The order of the low levels of Li₂H⁵⁺ (line, R = 0.6 bohr)

Two electrons move in the continuum around fixed nuclei: Li(1), H and Li(2) lie on a line in that order, with spacing R, where R = 0.6. In atomic units Ĥ = h₁ + h₂ + 1/r₁₂, with h = −∇²/2 − 3/r_Li(1) − 1/r_H − 3/r_Li(2). Energies omit the nuclear repulsion, 2·3/0.6 + 9/1.2 = 17.5. The point group is D∞h, of whose rotations about the z axis only multiples of 45° are used to sort the states. Levels are numbered 1¹Σg⁺, 2¹Σg⁺, … in each sector. How much of their order can be proved?

Bounds are rounded outwards (lower ones down, upper ones up). Gaps come from the printed numbers.

The states of h below −1.25 are counted by the eigenvalues above 1 of its Birman–Schwinger kernel. Expanding that in 1950 Sturmians, with a bound on the rest, shows that eigenvalue number 30 is at most 0.97, so there are only 29: 5×σg + 4×σu + 4×πu + 2×πg + 2×δg + δu + φu. Gaussian orbitals |i⟩ approximate those, and 2×σg + πg + σu + πu more allow for correlation. Bounds on their residuals prove h ≥ Σ eᵢ|i⟩⟨i| − 1.25(1 − P), where P projects on all 36. These are the main ones used below, with their radius about the centre of charge, their mean inverse distance from each kind of centre (which shows where they sit) and their e:

orbital | √⟨r²⟩ | ⟨1/r_Li(1)⟩ | ⟨1/r_H⟩ | e
1σg | 0.659 | 1.94 | 2.10 | −9.471
1σu | 0.796 | 2.14 | 1.50 | −7.773
1πu | 1.12 | 1.00 | 1.14 | −4.352
2σg | 1.31 | 1.11 | 1.37 | −3.755
3σg | 1.5 | 0.97 | 0.87 | −3.411
2σu | 1.9 | 0.77 | 0.68 | −2.885
1πg | 1.6 | 0.80 | 0.77 | −2.803
1δg | 1.9 | 0.62 | 0.66 | −2.398
2πu | 2.4 | 0.54 | 0.59 | −2.173
4σg | 2.8 | 0.52 | 0.63 | −1.924

Without repulsion a configuration has its bare energy, the sum of its e. A state with an electron outside P is only known to lie above −9.471 − 1.25 = −10.721, a ceiling on every bound from these orbitals. Bazley's projection restores part of the repulsion: by Cauchy–Schwarz, 1/r₁₂ is at least the operator that is (Q r₁₂ Q)⁻¹ on a set Q of configurations and 0 elsewhere, so that replacement lowers every level. Here Q holds all 1296 products, and the true Ĥ in the same space gives upper bounds (14 s). Each gap is relative to the level's distance below the one-electron ion at −9.471.

level | leading configuration (uncertified) | its bare energy | lower | upper | gap
1¹Σg⁺ | (1σg)² 97% | −9.471 − 9.471 = −18.942 | −17.559 | −17.490 | 0.86%
1³Σu⁺ | 1σg 1σu over 99% | −9.471 − 7.773 = −17.244 | −16.334 | −16.321 | 0.19%
1¹Σu⁺ | 1σg 1σu 98% | −9.471 − 7.773 = −17.244 | −15.526 | −15.349 | 3.0%
2¹Σg⁺ | (1σu)² 94% | −7.773 − 7.773 = −15.546 | −14.221 | −14.094 | 2.7%
1³Πu | 1σg 1πu 99% | −9.471 − 4.352 = −13.823 | −12.955 | −12.934 | 0.61%
1¹Πu | 1σg 1πu 97% | −9.471 − 4.352 = −13.823 | −12.828 | −12.770 | 1.8%
1³Σg⁺ | 1σg 2σg 84% | −9.471 − 3.755 = −13.226 | −12.427 | −12.405 | 0.75%
3¹Σg⁺ | 1σg 2σg 62% | −9.471 − 3.755 = −13.226 | −12.300 | −12.247 | 1.9%
2³Σg⁺ | 1σg 3σg 85% | −9.471 − 3.411 = −12.882 | −12.119 | −12.078 | 1.6%
4¹Σg⁺ | 1σg 3σg 61% | −9.471 − 3.411 = −12.882 | −12.024 | −11.893 | 5.4%
2³Σu⁺ | 1σg 2σu 97% | −9.471 − 2.885 = −12.356 | −11.765 | −11.752 | 0.57%
2¹Σu⁺ | 1σg 2σu 94% | −9.471 − 2.885 = −12.356 | −11.732 | −11.700 | 1.4%
1¹Πg | 1σg 1πg 82% | −9.471 − 2.803 = −12.274 | −11.630 | −11.606 | 1.1%
1³Πg | 1σg 1πg 91% | −9.471 − 2.803 = −12.274 | −11.614 | −11.586 | 1.3%
1³Δg | 1σg 1δg 96% | −9.471 − 2.398 = −11.869 | −11.306 | −11.269 | 2.1%
1¹Δg | 1σg 1δg 96% | −9.471 − 2.398 = −11.869 | −11.303 | −11.261 | 2.3%
2³Πg | 1σu 1πu 92% | −7.773 − 4.352 = −12.125 | −11.246 | −11.221 | 1.4%
2¹Πg | 1σu 1πu 78% | −7.773 − 4.352 = −12.125 | −11.178 | −11.120 | 3.5%
2³Πu | 1σg 2πu 95% | −9.471 − 2.173 = −11.644 | −11.157 | −11.141 | 0.96%
2¹Πu | 1σg 2πu 92% | −9.471 − 2.173 = −11.644 | −11.129 | −11.099 | 1.8%
3³Σg⁺ | 1σg 4σg 87% | −9.471 − 1.924 = −11.395 | −10.963 | −10.923 | 2.8%
5¹Σg⁺ | 1σg 4σg 68% | −9.471 − 1.924 = −11.395 | −10.935 | −10.868 | 4.8%

The same calculation puts every other level at −10.842 or above, so exactly 7·1 + 5·2 + 5·3 + 5·6 = 62 states lie lower, counting each level's spin and spatial degeneracy. The proved order is 1¹Σg⁺ < 1³Σu⁺ < 1¹Σu⁺ < 2¹Σg⁺ < 1³Πu < 1¹Πu < 1³Σg⁺ < 3¹Σg⁺ < 2³Σg⁺ < 4¹Σg⁺ < 2³Σu⁺ < 2¹Σu⁺ < {1¹Πg, 1³Πg} < {1³Δg, 1¹Δg} < 2³Πg < {2¹Πg, 2³Πu, 2¹Πu} < {3³Σg⁺, 5¹Σg⁺}, with chains of overlapping enclosures in braces. Within braces, 2³Πu lies below 2¹Πu. Repulsion puts 1¹Δg below 2¹Πg, although 1σg 1δg starts 0.256 above 1σu 1πu.

Separate Temple–Lehmann bounds with correlated Gaussians narrow 1¹Σg⁺ to [−17.49516810, −17.49516239], 1³Σu⁺ to [−16.32202617, −16.32202234], 1¹Σu⁺ to [−15.36512642, −15.36511919], 2¹Σg⁺ to [−14.10629, −14.10592], 3¹Σg⁺ to [−12.25607, −12.25514] and 4¹Σg⁺ to [−11.9231, −11.9210].

Where one configuration makes up at least half of both a triplet and a singlet of the same symmetry, the best of these enclosures test Hund's rule. The means are those of the pure configuration in each spin:

configuration | levels | ⟨r₁₂⟩ | ⟨1/r₁₂⟩ | singlet − triplet | lower level
1σg 1σu | 1³Σu⁺, 1¹Σu⁺ | 1.20, 0.671 | 0.937, 2.00 | [0.95689592, 0.95690698] | triplet
1σg 1πu | 1³Πu, 1¹Πu | 1.27, 1.14 | 0.919, 1.13 | [0.106, 0.185] | triplet
1σg 2σg | 1³Σg⁺, 3¹Σg⁺ | 1.35, 1.29 | 0.904, 1.19 | [0.14893, 0.17186] | triplet
1σg 3σg | 2³Σg⁺, 4¹Σg⁺ | 1.50, 1.48 | 0.783, 0.902 | [0.1549, 0.1980] | triplet
1σg 2σu | 2³Σu⁺, 2¹Σu⁺ | 1.88, 1.87 | 0.632, 0.713 | [0.020, 0.065] | triplet
1σg 1πg | 1³Πg, 1¹Πg | 1.60, 1.59 | 0.745, 0.803 | [−0.044, 0.008] | undecided
1σg 1δg | 1³Δg, 1¹Δg | 1.85, 1.85 | 0.626, 0.640 | [−0.034, 0.045] | undecided
1σu 1πu | 2³Πg, 2¹Πg | 1.29, 1.27 | 0.910, 1.00 | [0.043, 0.126] | triplet
1σg 2πu | 2³Πu, 2¹Πu | 2.35, 2.33 | 0.522, 0.573 | [0.012, 0.058] | triplet
1σg 4σg | 3³Σg⁺, 5¹Σg⁺ | 2.64, 2.63 | 0.484, 0.548 | [−0.012, 0.095] | undecided